A sum of squares for spinless fermions on a graph of six sites and nine bonds

The c are fermion operators, and n = c†c. There are N particles. Enclose the lowest eigenvalue E₀ of
  H = 2n₁n₂ + 2n₂n₃ + 2n₂n₄ + 2n₂n₅ + 2n₂n₆ + 4n₃n₄ + 4n₃n₆ + 4n₄n₅ + 4n₅n₆ − (c†₁c₂ + 3c†₂c₃ + 3c†₂c₄ + 3c†₂c₅ + 3c†₂c₆ + 3c†₃c₄ + 3c†₃c₆ + 3c†₄c₅ + 3c†₅c₆ + h.c.); N = 2

Bounds are rounded outwards (lower ones down, upper ones up). Unless stated otherwise, percentages come from the rounded numbers as printed.

The aim is to write the energy as a constant plus squares A†A, whose means cannot be negative. H is unchanged by complex conjugation and the site permutations (3 4 5 6) and (3 5). Average the ground state over the group that these generate, and write ≃ between operators that then have equal means. Then H ≃ −2c†₁c₂ − 24c†₂c₃ − 24c†₃c₄ + 2n₁n₂ + 8n₂n₃ + 16n₃n₄. Take
  A₁ = 2c₁ − 8c₂ + 9c₃ − 4c₄ + 8c₅ − 3c₆
    A₁†A₁ = 4n₁ + 64n₂ + 81n₃ + 16n₄ + 64n₅ + 9n₆ − (16c†₁c₂ − 18c†₁c₃ + 8c†₁c₄ − 16c†₁c₅ + 6c†₁c₆ + 72c†₂c₃ − 32c†₂c₄ + 64c†₂c₅ − 24c†₂c₆ + 36c†₃c₄ − 72c†₃c₅ + 27c†₃c₆ + 32c†₄c₅ − 12c†₄c₆ + 24c†₅c₆ + h.c.) ≃ 4n₁ + 64n₂ + 170n₃ − 32c†₁c₂ + 40c†₁c₃ − 160c†₂c₃ − 238c†₃c₄ + 168c†₃c₅
  A₂ = c†₁ + 8c†₂ + 6c†₃ + 7c†₄ + 7c†₅ + 6c†₆
    A₂†A₂ = 235 − n₁ − 64n₂ − 36n₃ − 49n₄ − 49n₅ − 36n₆ − (8c†₁c₂ + 6c†₁c₃ + 7c†₁c₄ + 7c†₁c₅ + 6c†₁c₆ + 48c†₂c₃ + 56c†₂c₄ + 56c†₂c₅ + 48c†₂c₆ + 42c†₃c₄ + 42c†₃c₅ + 36c†₃c₆ + 49c†₄c₅ + 42c†₄c₆ + 42c†₅c₆ + h.c.) ≃ 235 − n₁ − 64n₂ − 170n₃ − 16c†₁c₂ − 52c†₁c₃ − 416c†₂c₃ − 338c†₃c₄ − 168c†₃c₅
Let W = A₁†A₁ + A₂†A₂, and compare it with the energy term by term:
operator | coefficient in W | in 24H
c†₁c₂ | −32 − 16 = −48 | −48
c†₂c₃ | −160 − 416 = −576 | −576
c†₃c₄ | −238 − 338 = −576 | −576
n₁n₂ | 0 | 48
n₂n₃ | 0 | 192
n₃n₄ | 0 | 384
n₁ | 4 − 1 = 3 | 0
c†₁c₃ | 40 − 52 = −12 | 0
n₂ | 64 − 64 = 0 | 0
n₃ | 170 − 170 = 0 | 0
c†₃c₅ | 168 − 168 = 0 | 0
1 | 235 | 0
So 24H ≃ W − 235 − 3n₁ + 12c†₁c₃ + 48n₁n₂ + 192n₂n₃ + 384n₃n₄. As ⟨W⟩ ≥ 0 and products of n's have means in [0, 1] and the other terms in [−½, ½], E₀ ≥ (−235 − 3 − 6)/24 = −61/6 ≥ −10.1667.

For an upper bound, take the state (unnormalized; a ket lists its sites' occupations, and its own creation operators stand in the order of those sites):
  5|110000⟩ + 5|101000⟩ + 5|100100⟩ + 5|100010⟩ + 5|100001⟩ + |011000⟩ + |010100⟩ + |010010⟩ + |010001⟩ on sites 1, 2, 3, 4, 5 and 6, with ⟨c†₁c₂⟩ = 20/129, ⟨c†₂c₃⟩ = ⟨c†₂c₄⟩ = ⟨c†₂c₅⟩ = ⟨c†₂c₆⟩ = ⟨n₁n₂⟩ = 25/129, ⟨c†₃c₄⟩ = ⟨c†₃c₆⟩ = ⟨c†₄c₅⟩ = ⟨c†₅c₆⟩ = 26/129, ⟨n₂n₃⟩ = ⟨n₂n₄⟩ = ⟨n₂n₅⟩ = ⟨n₂n₆⟩ = 1/129, ⟨n₃n₄⟩ = ⟨n₃n₆⟩ = ⟨n₄n₅⟩ = ⟨n₅n₆⟩ = 0
This gives −2·(20/129) − 24·(25/129) − 24·(26/129) = −1264/129 from the hopping and 2·(25/129) + 8·(1/129) = 58/129 from the interaction. So ⟨H⟩ = −402/43 ≤ −9.3488.

Hence −10.1667 ≤ E₀ ≤ −9.3488, a gap of 8.3% of the energy that the trial state gains by hopping (9.798). Numerically (uncertified) E₀ ≈ −9.3566, so the lower bound has over 99% of the slack. Of the unrounded lower bound's slack in the ground state, in shares rounded to add up, the squares in turn hold 3%, 9%, and the leftover terms 88%.